Free energy of the spin-½ XY ferromagnet in a field on the rutile net with two types of bond at T = 3

The infinite rutile net has sites A to F in each cell (x,y,z). With a bare letter meaning cell 0, the bonds of type 1 are the translates of A–D, A–D(0,0,−1), A–E, A–E(0,0,−1), B–F, B–F(0,0,−1), C–F and C–F(0,0,−1); those of type 2 are the translates of A–B(1,0,0), A–C(0,−1,0), D–F(1,−1,0) and E–F. Each site has Pauli matrices X, Y, Z, and H is the sum of −XᵢXⱼ − YᵢYⱼ over bonds of type 1, −(1/4) XᵢXⱼ − (1/4) YᵢYⱼ over bonds of type 2 and −3 Zᵢ over sites. Bound f = −T ln tr e^(−H/T) per site.

Bounds are rounded outwards (lower ones down, upper ones up). Gaps and their scale Δ come from the printed numbers, and Δ is rounded up.

Cover the lattice with copies of a tile of N sites. The product of their Gibbs states gives Nf ≤ −T ln tr e^(−H_tile/T) + ⟨cut bonds⟩ (Gibbs–Bogoliubov). For a lower bound, put bonds related by H's symmetries in one class, and divide each coupling in the tile by the share of its class that the tiles keep. H is then the mean of that tiling's symmetric images, and as f is concave in H, Nf is at least the scaled tile's free energy.

The tile 1 = A, 2 = B, 3 = C, 4 = D, 5 = E, 6 = F has the trace e^(6) + e^(5.01) + e^(4.89) + 2e^(4) + e^(3.90) + … ≈ 1049.6, and the cut bonds average zero, so f ≤ −3.4780. Scaling 1–4, 1–5, 2–6, 3–6 by 2 and 5–6 by 4 makes the trace e^(6.17) + e^(6) + e^(5.86) + e^(5.69) + e^(4.26) + … ≈ 2048.7, so f ≥ −3.8125.

These are the bounds from the tiles found to keep the most squared coupling, with times that leave out that search.
N | bonds kept | f ≥ | f ≤ | time
6 | 5 of 12 | −3.8125 | −3.4780 | 0.03 s
12 | 14 of 24 | −3.6858 | −3.5323 | 3 s

Now order the sites by z, then y, then x, then letter. Give each a shield, a few earlier sites, and let h be its bonds to earlier sites plus its field. By strong subadditivity, f is at least the mean over sites of ⟨h⟩ − T[S(site and shield) − S(shield)]. Each term alone is at least −T ln λmax(R), where R is e^(−h/T) traced over the site.
A has the earlier neighbours C(0,−1,0), E(0,0,−1), D(0,0,−1), and R has eigenvalues 3.097, 3.108, 3.445, 3.488, 3.743, 3.841, 4.275, 4.319. Its shield then grows by F(1,−1,0).
B has the earlier neighbours A(−1,0,0), F(0,0,−1), and R has eigenvalues 3.218, 3.285, 3.463, 3.531. Its shield then grows by A, D(−1,0,0).
C has the earlier neighbour F(0,0,−1), and R has eigenvalues 3.273, 3.440. Its shield then grows by B, D(0,1,−1), E(0,1,−1).
D has the earlier neighbours A, F(1,−1,0), and R has eigenvalues 3.218, 3.285, 3.463, 3.531. Its shield then grows by F(0,−1,0), C.
E has the earlier neighbour A, and R has eigenvalues 3.273, 3.440. Its shield then grows by D, C, B.
F has the earlier neighbours E, C, B, and R has eigenvalues 3.097, 3.108, 3.445, 3.488, 3.743, 3.841, 4.275, 4.319. Its shield then grows by D(−1,0,0).
So −(1/2) ln(4.319 × 3.531 × 3.440 × 3.531 × 3.440 × 4.319) gives f ≥ −3.97. The Markov entropy decomposition instead minimizes that mean over density matrices that agree wherever their images under H's symmetries overlap, with shields grown to k sites. Its gap to the best tiling's f ≤ −3.5323 is given relative to Δ = 1.53, the most that the best lower bound lets f lie below −T ln 2.
k | unknown averages | f ≥ | gap/Δ | time
1 | 34 | −3.6608 | 8.4% | 0.5 s
2 | 34 | −3.6263 | 6.1% | 0.4 s
3 | 86 | −3.6138 | 5.3% | 0.7 s
4 | 516 | −3.6078 | 4.9% | 3 s

These are some uncertified averages in the density matrices that attain those bounds.
average | k = 1 | k = 2 | k = 4
⟨XX⟩ on A, D | 0.211 | 0.190 | 0.186
⟨XX⟩ on A, B(1,0,0) | 0.159 | 0.146 | 0.060
⟨Z⟩ on A | 0.593 | 0.602 | 0.612
⟨Z⟩ on B | 0.664 | 0.679 | 0.685
⟨XX⟩ on C(0,−1,0), E(0,0,−1) | 0.258 | 0.192 | 0.029
⟨XX⟩ on E(0,0,−1), D(0,0,−1) | 0.298 | 0.104 | 0.099
⟨XX⟩ on A(−1,0,0), F(0,0,−1) | 0.314 | 0.314 | 0.087

With translations as the only lattice symmetry, k = 3 gives −3.6230. For comparison, the high-temperature series −T ln 2 − (47/8)T⁻¹ + (7547/384)T⁻³ is no bound. It is set beside the bounds on f here.
T | k = 3 ≥ | tiles ≤ | series
12 | −8.799 | −8.767 | −8.796
6 | −5.068 | −5.012 | −5.047
3 | −3.614 | −3.532 | −3.310
3/2 | −3.200 | −3.107 | 0.867
3/4 | −3.095 | −3.016 | 38.233